A one-dimensional atom A₂B₂C with contact forces

The real line holds two bosons A of mass 2 and charge −1, two bosons B of mass 3 and charge −1 and a fixed centre C of charge 6. H = Σpᵢ²/2mᵢ + Σgᵢⱼδ(xᵢ − xⱼ) over ten pairs (ħ = 1), with the charges' products g(AA) = 1, g(AB) = 1, g(AC) = −6, g(BB) = 1 and g(BC) = −6. Is A₂B₂C stable, and where is the bottom E of its spectrum?

Decimal bounds, including those on the margin of stability, are rounded outwards (lower ones down, upper ones up). Percentages come from the printed bounds.

A pair of reduced mass μ has the cusp exp(−κ|x|), with κ = −μg: κ(AA) = −1 × 1 = −1, κ(AB) = −1 × 6/5 = −6/5, κ(AC) = 6 × 2 = 12, κ(BB) = −1 × 3/2 = −3/2 and κ(BC) = 6 × 3 = 18. So AC is bound at −½ × 12 × 6 = −36 and BC is bound at −½ × 18 × 6 = −54.

Share each particle's kinetic energy equally among its attractive pairs (one for A, one for B), which then have reduced masses μ(AC) = 2 and μ(BC) = 3. Dropping the AA, AB and BB repulsion leaves E ≥ −Σμg²/2 = −180.

Barta: E is at least the least Hψ/ψ of any positive ψ. The product ψ of the ten cusps cancels every δ, and decays in each gap at the rate a = Σκ of the pairs spanning it. With vᵢ = −∂ᵢ ln ψ/mᵢ, the 16 orderings up to reflection have
ordering | a | v | Hψ/ψ = −Σ½mv² | probability, rounded to sum to 1
AABBC | 43/5, 96/5, 381/10, 60 | −43/10, −53/10, −63/10, −73/10, 0 | −3721/20 | 0.0261
AABCB | 43/5, 96/5, 381/10, 141/10 | −43/10, −53/10, −63/10, 0, 47/10 | −557/4 | 0.1109
AACBB | 43/5, 96/5, 156/5, 141/10 | −43/10, −53/10, 0, 57/10, 47/10 | −2569/20 | 0.1354
ABABC | 43/5, 251/10, 381/10, 60 | −43/10, −11/2, −13/2, −73/10, 0 | −3721/20 | 0.0199
ABACB | 43/5, 251/10, 381/10, 141/10 | −43/10, −11/2, −13/2, 0, 47/10 | −557/4 | 0.0848
ABBAC | 43/5, 251/10, 223/5, 60 | −43/10, −11/2, −13/2, −77/10, 0 | −18653/100 | 0.0170
ABBCA | 43/5, 251/10, 223/5, 43/5 | −43/10, −11/2, −13/2, 0, 43/10 | −14573/100 | 0.1188
ABCAB | 43/5, 251/10, 251/10, 141/10 | −43/10, −11/2, 0, 11/2, 47/10 | −509/4 | 0.1288
ABCBA | 43/5, 251/10, 251/10, 43/5 | −43/10, −11/2, 0, 11/2, 43/10 | −12773/100 | 0.1056
ACABB | 43/5, 223/5, 156/5, 141/10 | −43/10, 0, 67/10, 57/10, 47/10 | −581/4 | 0.0583
ACBAB | 43/5, 223/5, 251/10, 141/10 | −43/10, 0, 13/2, 11/2, 47/10 | −581/4 | 0.0725
BAABC | 141/10, 251/10, 381/10, 60 | −47/10, −11/2, −13/2, −73/10, 0 | −18557/100 | 0.0122
BAACB | 141/10, 251/10, 381/10, 141/10 | −47/10, −11/2, −13/2, 0, 47/10 | −13877/100 | 0.0517
BABAC | 141/10, 251/10, 223/5, 60 | −47/10, −11/2, −13/2, −77/10, 0 | −3721/20 | 0.0104
BACAB | 141/10, 251/10, 251/10, 141/10 | −47/10, −11/2, 0, 11/2, 47/10 | −12677/100 | 0.0393
BBAAC | 141/10, 156/5, 223/5, 60 | −47/10, −57/10, −67/10, −77/10, 0 | −3721/20 | 0.0083
The least value, in ABBAC, proves E ≥ −18653/100 = −186.5300. The probabilities go as 1/Πa, halved for ABCBA and BACAB with no separate mirror image, and averaging with their unrounded values gives E ≤ −140.4639.

The v need not be a gradient. Squaring ∂ᵢ + mᵢvᵢ proves E ≥ −max Σ½mv² whenever the separation speeds of two neighbours, before and after their exchange, add up to at least −2g: −2 for AA, −2 for AB, 12 for AC, −2 for BB and 12 for BC. The centre C keeps v = 0. The optimum rounds to this, with v reversed and negated in mirror images.
ordering | v | Σ½mv²
AABBC | −3.53, −4.53, −5.49, −6.49, 0 | 141.3721
AABCB | −4.02, −5.02, −6.03, 0, 5.51 | 141.4423
AACBB | −4.52, −5.52, 0, 5.97, 4.97 | 141.4135
ABABC | −3.53, −4.69, −5.73, −6.48, 0 | 141.27355
ABACB | −4.03, −5.23, −6.22, 0, 5.52 | 141.66425
ABBAC | −3.52, −4.67, −5.67, −6.92, 0 | 141.2135
ABBCA | −4.05, −5.23, −6.23, 0, 5.08 | 141.4576
ABCAB | −4.54, −5.77, 0, 5.78, 4.99 | 141.3095
ABCBA | −4.56, −5.77, 0, 5.77, 4.56 | 141.4659
ACABB | −5.06, 0, 6.48, 5.43, 4.43 | 141.2587
ACBAB | −5.07, 0, 6.23, 5.28, 4.46 | 141.64005
BAABC | −3.91, −4.75, −5.75, −6.48, 0 | 141.54275
BAACB | −4.43, −5.23, −6.23, 0, 5.52 | 141.30875
BABAC | −3.88, −4.73, −5.66, −6.93, 0 | 141.0328
BACAB | −5, −5.77, 0, 5.77, 5 | 141.5858
BBAAC | −3.87, −4.87, −5.94, −6.94, 0 | 141.4879
In AACBB, for instance, AA has 2 × (−1) = −2, AC has 5.52 + 6.48 = 12 with ACABB, CB has 5.97 + 6.03 = 12 with AABCB and BB has 2 × (−1) = −2. Hence E ≥ −141.66425.

For an upper bound, let the rate in a gap depend freely on the two groups that it separates: a = 9 for A–AB₂C, 14.7 for B–A₂BC, 57.7 for C–A₂B₂, 19.5 for A₂–B₂C, 25.6 for AB–ABC, 44.2 for AC–AB₂, 31.8 for B₂–A₂C and 37.8 for BC–A₂B.
ordering | probability, rounded to sum to 1 | v | Σ½mv² | contacts Σga
AABBC | 0.0284 | −4.5, −5.25, −6.1, −199/30, 0 | 169.6 | 9 + 19.5 + 37.8 − 346.2 = −279.9
AABCB | 0.1116 | −4.5, −5.25, −6.1, 0, 4.9 | 139.6 | 9 + 19.5 − 226.8 − 88.2 = −286.5
AACBB | 0.1327 | −4.5, −5.25, 0, 5.7, 4.9 | 132.6 | 9 − 117 − 190.8 + 14.7 = −284.1
ABABC | 0.0217 | −4.5, −83/15, −6.1, −199/30, 0 | 169.4 | 9 + 25.6 + 37.8 − 346.2 = −273.8
ABACB | 0.0850 | −4.5, −83/15, −6.1, 0, 4.9 | 139.4 | 9 + 25.6 − 226.8 − 88.2 = −280.4
ABBAC | 0.0185 | −4.5, −83/15, −6.2, −6.75, 0 | 169.4 | 9 + 25.6 + 44.2 − 346.2 = −267.4
ABBCA | 0.1187 | −4.5, −83/15, −6.2, 0, 4.5 | 144.1 | 9 + 25.6 − 265.2 − 54 = −284.6
ABCAB | 0.1255 | −4.5, −83/15, 0, 5.45, 4.9 | 131.9 | 9 − 153.6 − 153.6 + 14.7 = −283.5
ABCBA | 0.1025 | −4.5, −83/15, 0, 83/15, 4.5 | 132.4 | 9 − 153.6 − 153.6 + 9 = −289.2
ACABB | 0.0585 | −4.5, 0, 6.2, 5.7, 4.9 | 143.4 | −54 − 265.2 + 31.8 + 14.7 = −272.7
ACBAB | 0.0727 | −4.5, 0, 6.2, 5.45, 4.9 | 143.6 | −54 − 265.2 + 25.6 + 14.7 = −278.9
BAABC | 0.0133 | −4.9, −5.45, −6.1, −199/30, 0 | 168.9 | 14.7 + 25.6 + 37.8 − 346.2 = −268.1
BAACB | 0.0521 | −4.9, −5.45, −6.1, 0, 4.9 | 138.9 | 14.7 + 25.6 − 226.8 − 88.2 = −274.7
BABAC | 0.0113 | −4.9, −5.45, −6.2, −6.75, 0 | 168.9 | 14.7 + 25.6 + 44.2 − 346.2 = −261.7
BACAB | 0.0384 | −4.9, −5.45, 0, 5.45, 4.9 | 131.4 | 14.7 − 153.6 − 153.6 + 14.7 = −277.8
BBAAC | 0.0091 | −4.9, −5.7, −6.2, −6.75, 0 | 168.8 | 14.7 + 31.8 + 44.2 − 346.2 = −255.5
The unrounded entries give E ≤ −140.7197, and sums of 3, 8 and 24 such functions, with identical particles told apart and then symmetrized, give −140.7928, −140.8928 and −140.9738 (2.2 s).

Against E ≤ −140.9738, relative gaps are 28% for shared kinetic energy, 32% for Barta and 0.33% for the unrounded v, whose bound is −141.4321 (20 ms). Dropping the AA repulsion lowers that to −146.104. Dropping the AB repulsion lowers that to −165.901. Dropping the BB repulsion lowers that to −149.257. Uncertified, the optimum's multipliers (and the trial state) give probability 0.124 (0.129) to AACBB, 0.117 (0.122) to ABCAB and 0.119 (0.120) to ABBCA, the trial state's three likeliest orderings, while ⟨δ⟩ is 4.29 (4.43) for AA, 5.44 (5.60) for AB, 10.00 (9.99) for AC, 7.25 (7.47) for BB and 16.35 (16.36) for BC.

The same bound on the fragments gives thresholds of at least −122.7325 for A + AB₂C, at least −107.4628 for B + A₂BC, at least −99.5629 for A₂ + B₂C, at least −83.2563 for AB + ABC, at least −66.3753 for B₂ + A₂C, −54 for BC + A₂B, −36 for AC + AB₂ and 0 for C + A₂B₂. So A₂B₂C is stable, by at least 18.2413, or about 13% of |E|.